Free energy of the three-species Widom–Rowlinson gas on the square lattice with two types of bond

The infinite square lattice has a site at each integer (x,y). Sites that differ by (1,0) share a bond of type 1, and those that differ by (0,1) share a bond of type 2. Each site is empty (0, with n = 0) or holds a particle a, b or c (n = 1). cᵢⱼ is 1 for two particles of different species and otherwise 0. The Boltzmann weight has a factor (1 − cᵢⱼ) for each bond of type 1, 6^cᵢⱼ for each bond of type 2 and (1/3)^nᵢ for each site. Bound κ = lim Z^(1/N), where Z sums these weights on a rectangle of N sites with free boundaries. The free energy per site is −kT ln κ.

Bounds are rounded outwards (lower ones down, upper ones up), and the gaps between them come from the printed numbers.

Let λₙ and μₙ be the growth factors of Z per row on an open strip and on a cylinder, with rows of n sites along y. Building Z column by column instead uses a matrix S that is symmetric, because the weights are mirror symmetric. Rayleigh's principle for S, with half of a strip as trial vector, gives κ^(n−m) ≥ λₙ/λₘ for odd m < n, and tr Sⁿ gives κⁿ ≤ μₙ for even n (Calkin–Wilf).

Each growth factor is the top eigenvalue of a transfer matrix T. Rows equivalent under spatial symmetry, exchanging b with c or exchanging a with b form one class. Entry (i, j) sums the weights of all rows of class j that can follow one of class i. Rows that are forbidden, or that nothing can follow, are left out.

Strip of 1, on 0, a: 3T = [3 3; 3 1], so λ₁ = (2 + √10)/3 ≈ 1.7208.
Strip of 2, on 00, 0a, aa, ab: 9T = [9 18 3 36; 9 12 1 12; 9 6 1 0; 9 6 0 6], so λ₂ = 4.
Cylinder of 2, joined both ways round, on 00, 0a, aa, ab: 9T = [9 18 3 216; 9 12 1 72; 9 6 1 0; 9 6 0 36] maps (7, 3, 1, 2) to (552, 244, 82, 153), so 153/2 ≤ 9μ₂ ≤ 82. Numerically, μ₂ ≈ 8.6426.
Strip of 3, on 000, 00a, 0a0, 0aa, 0ab, a0a, a0b, aaa, aab, aba, abc: 27T = [27 54 27 18 216 9 18 3 72 216 216; 27 36 27 12 144 3 6 1 24 72 72; 27 54 9 6 72 9 18 1 24 72 72; 27 36 9 6 36 3 6 1 12 0 0; 27 36 9 3 54 3 6 0 6 36 36; 27 18 27 6 72 3 0 1 0 72 0; 27 18 27 6 72 0 3 0 12 0 36; 27 18 9 6 0 3 0 1 0 0 0; 27 18 9 3 18 0 3 0 6 0 0; 27 18 9 0 36 3 0 0 0 36 0; 27 18 9 0 36 0 3 0 0 0 36] maps (38, 21, 19, 10, 13, 13, 12, 6, 7, 9, 9) to (10404, 5868, 5130, 2682, 3486, 3606, 3357, 1680, 1917, 2406, 2403), so 2403/9 ≤ 27λ₃ ≤ 1680/6. Numerically, λ₃ ≈ 10.064.
Cylinder of 3, on 000, 00a, 0aa, 0ab, aaa, aab, abc: 27T = [27 81 27 324 3 648 1296; 27 63 15 180 1 216 432; 27 45 9 72 1 72 0; 27 45 6 90 0 72 216; 27 27 9 0 1 0 0; 27 27 3 36 0 36 0; 27 27 0 54 0 0 216] maps (46, 20, 7, 12, 4, 5, 9) to (21855, 9739, 3433, 5568, 1849, 2415, 4374), so 1849/4 ≤ 27μ₃ ≤ 3433/7. Numerically, μ₃ ≈ 17.768.

Each eigenvalue lies between a Rayleigh quotient and the largest ratio (Tv)ᵢ/vᵢ of a positive vector (Collatz–Wielandt), and what follows uses those enclosures unrounded, or the exact values. The table takes the best m, and gives the least gap so far in ln κ over the estimated entropy, Δ ≈ 0.76 per site. The time at n = 5 includes finding μ₅.
n | m | κ ≥ | κ ≤ | gap/Δ | time
2 | 1 | 2.3245 | 2.9399 | 31% | <0.01 s
3 | 1 | 2.4183 | – | 26% | <0.01 s
4 | 3 | 2.5705 | 2.6328 | 3.2% | <0.01 s
5 | 3 | 2.5793 | – | 2.7% | 0.01 s
6 | 5 | 2.5945 | 2.6032 | 0.44% | 0.05 s
7 | 5 | 2.5956 | – | 0.38% | 0.06 s
8 | 7 | 2.59771 | 2.59909 | 0.070% | 1 s
9 | 7 | 2.5978 | – | 0.065% | 1 s

The trial vector may also weight the states 0, a, b, c along each side of the strip: (1, 3, 3, 3) lifts √(λ₃/λ₁) from 2.4183 to 2.5971, and (1, 3, 3, 3) lifts √(λ₅/λ₃) from 2.57936 to 2.59823. Strips and cylinders with rows along x give 2.592 ≤ κ ≤ 2.639 up to n = 6.

Altogether 2.59823 ≤ κ ≤ 2.59909, so 0.95483 ≤ ln κ ≤ 0.95517. With all weights raised to the powers 1 ∓ 0.05, μ₈ gives κ ≤ 2.57636 and κ ≤ 2.62570. As ln κ is convex in that power, chords to κ ≥ 2.59823 bound its slope, the mean log weight per site: 0.169 ≤ ⟨ln w⟩ ≤ 0.211. So the entropy has 0.743 ≤ ln κ − ⟨ln w⟩ ≤ 0.787.